Landau levels with both Rashba and Dresselhaus coupling

An electron in the continuum plane has H = ½π² + 0.4(σ_xπ_y − σ_yπ_x) + 0.1(σ_xπ_x − σ_yπ_y) − 0.05σ_z, with π = p + 0.25(−y, x) for a field B = 0.5, Pauli matrices σ and ħ = m = e = 1. With n the Landau index, the parity (−1)ⁿσ_z is conserved. Enclose E, the second Landau level of parity +1.

Bounds, including intermediate ones, are rounded outwards (lower ones down, upper ones up). Relative gaps and percentages come from the printed numbers.

The state (n, σ_z) has energy ½(n + ½) − 0.05σ_z. The Rashba term joins (n, ↑) to (n + 1, ↓), with the squared element 2·0.5·0.4²(n + 1) = 0.16(n + 1). The Dresselhaus term joins (n, ↓) to (n + 1, ↑), with 0.01(n + 1). The sector is a chain with energies aᵢ and bonds bᵢ from i to i + 1:
i | n, spin | aᵢ | bᵢ²
0 | 0, ↑ | 0.2 | 0.16
1 | 1, ↓ | 0.8 | 0.02
2 | 2, ↑ | 1.2 | 0.48
3 | 3, ↓ | 1.8 | 0.04
4 | 4, ↑ | 2.2 | 0.8
5 | 5, ↓ | 2.8 | 0.06
6 | 6, ↑ | 3.2 | 1.12
7 | 7, ↓ | 3.8 | 0.08
8 | 8, ↑ | 4.2 | 1.44
9 | 9, ↓ | 4.8 | 0.1

Cutting the chain gives upper bounds. For lower bounds, Cauchy–Schwarz trades each bond b of the tail for shifts −w and −b²/w of its two sites. If the tail then stays above ε, there are at most as many levels below ε as negative pivots dᵢ = aᵢ − ε − bᵢ²/dᵢ₊₁.

Keep 4 sites, with w alternating between 0.038 and 0.39 from b₃ on. Site 4 becomes 2.2 − 0.39 − 0.04/0.038 ≥ 0.7573, and site 5 becomes 2.8 − 0.038 − 0.8/0.39 ≥ 0.7107. Every two sites these rise by 0.47 and 0.18. At ε = 0.7002:
  d₃ = 1.0998 − 0.038 ≈ 1.0618
  d₂ = 0.4998 − 0.48/1.0618 ≈ 0.0477375
  d₁ = 0.0998 − 0.02/0.0477375 ≈ −0.31916
  d₀ = −0.5002 + 0.16/0.31916 ≈ 0.0011
With one negative pivot, E ≥ 0.7002. The plain cut at ε = 0.7101 has
  d₃ = 1.0899
  d₂ = 0.4899 − 0.48/1.0899 ≈ 0.04949
  d₁ = 0.0899 − 0.02/0.04949 ≈ −0.3142
  d₀ = −0.5101 + 0.16/0.3142 ≈ −0.00087
With two negative pivots, E ≤ 0.7101.

Keep 8 sites, with w alternating between 0.026 and 0.36 from b₇ on. Site 8 becomes 4.2 − 0.36 − 0.08/0.026 ≥ 0.763076923, and site 9 becomes 4.8 − 0.026 − 1.44/0.36 ≥ 0.774000000. Every two sites these rise by 0.23 and 0.11. At ε = 0.700793579:
  d₇ = 3.099206421 − 0.026 ≈ 3.073206421
  d₆ = 2.499206421 − 1.12/3.073206421 ≈ 2.134766208866
  d₅ = 2.099206421 − 0.06/2.134766208866 ≈ 2.0711002987695
  d₄ = 1.499206421 − 0.8/2.0711002987695 ≈ 1.1129383100469
  d₃ = 1.099206421 − 0.04/1.1129383100469 ≈ 1.0632655250501
  d₂ = 0.499206421 − 0.48/1.0632655250501 ≈ 0.047766974605
  d₁ = 0.099206421 − 0.02/0.047766974605 ≈ −0.3194929035
  d₀ = −0.500793579 + 0.16/0.3194929035 ≈ 0.000000017
With one negative pivot, E ≥ 0.700793579. The plain cut at ε = 0.700793643 has
  d₇ = 3.099206357
  d₆ = 2.499206357 − 1.12/3.099206357 ≈ 2.137823515
  d₅ = 2.099206357 − 0.06/2.137823515 ≈ 2.0711404294
  d₄ = 1.499206357 − 0.8/2.0711404294 ≈ 1.1129457304
  d₃ = 1.099206357 − 0.04/1.1129457304 ≈ 1.06326570068
  d₂ = 0.499206357 − 0.48/1.06326570068 ≈ 0.047766985173
  d₁ = 0.099206357 − 0.02/0.047766985173 ≈ −0.31949287486
  d₀ = −0.500793643 + 0.16/0.31949287486 ≈ −0.0000000022
With two negative pivots, E ≤ 0.700793643.

In exact arithmetic, with gaps relative to the cyclotron energy 0.5:
sites | first w | lower | upper | relative gap | seconds
2 | 0.21 | 0.61 | 1.01 | 0.80 | 0.03
3 | 0.46 | 0.69 | 0.94 | 0.50 | 0.04
4 | 0.038 | 0.7002 | 0.7101 | 0.020 | 0.04
5 | 0.39 | 0.7007 | 0.7033 | 0.0052 | 0.04
6 | 0.029 | 0.700792 | 0.700837 | 9.0e-5 | 0.04
8 | 0.026 | 0.700793579 | 0.700793643 | 1.3e-7 | 0.04
10 | 0.025 | 0.70079358114 | 0.70079358120 | 1.2e-10 | 0.04

The eigenstate's weights on sites 0 to 7 are about 0.0447, 0.0701, 0.6143, 0.2608, 0.0084, 0.0016, 2.1e-5 and 2.5e-6 (uncertified). They give ⟨σ_z⟩ ≈ 0.335. Second-order perturbation theory from site 1 gives 0.8 + 0.16/0.6 − 0.02/0.4 ≈ 1.017, which is above the best upper bound by 63% of 0.5.

The first three levels of each parity:
parity | level | lower | upper
+1 | 1 | −0.00436 | −0.00435
+1 | 2 | 0.70079 | 0.70080
+1 | 3 | 1.03183 | 1.03184
−1 | 1 | 0.23585 | 0.23586
−1 | 2 | 0.41358 | 0.41359
−1 | 3 | 1.11096 | 1.11097
The ground level has parity +1, and the first gap lies between 0.24020 and 0.24022, against 0.1 without spin–orbit coupling.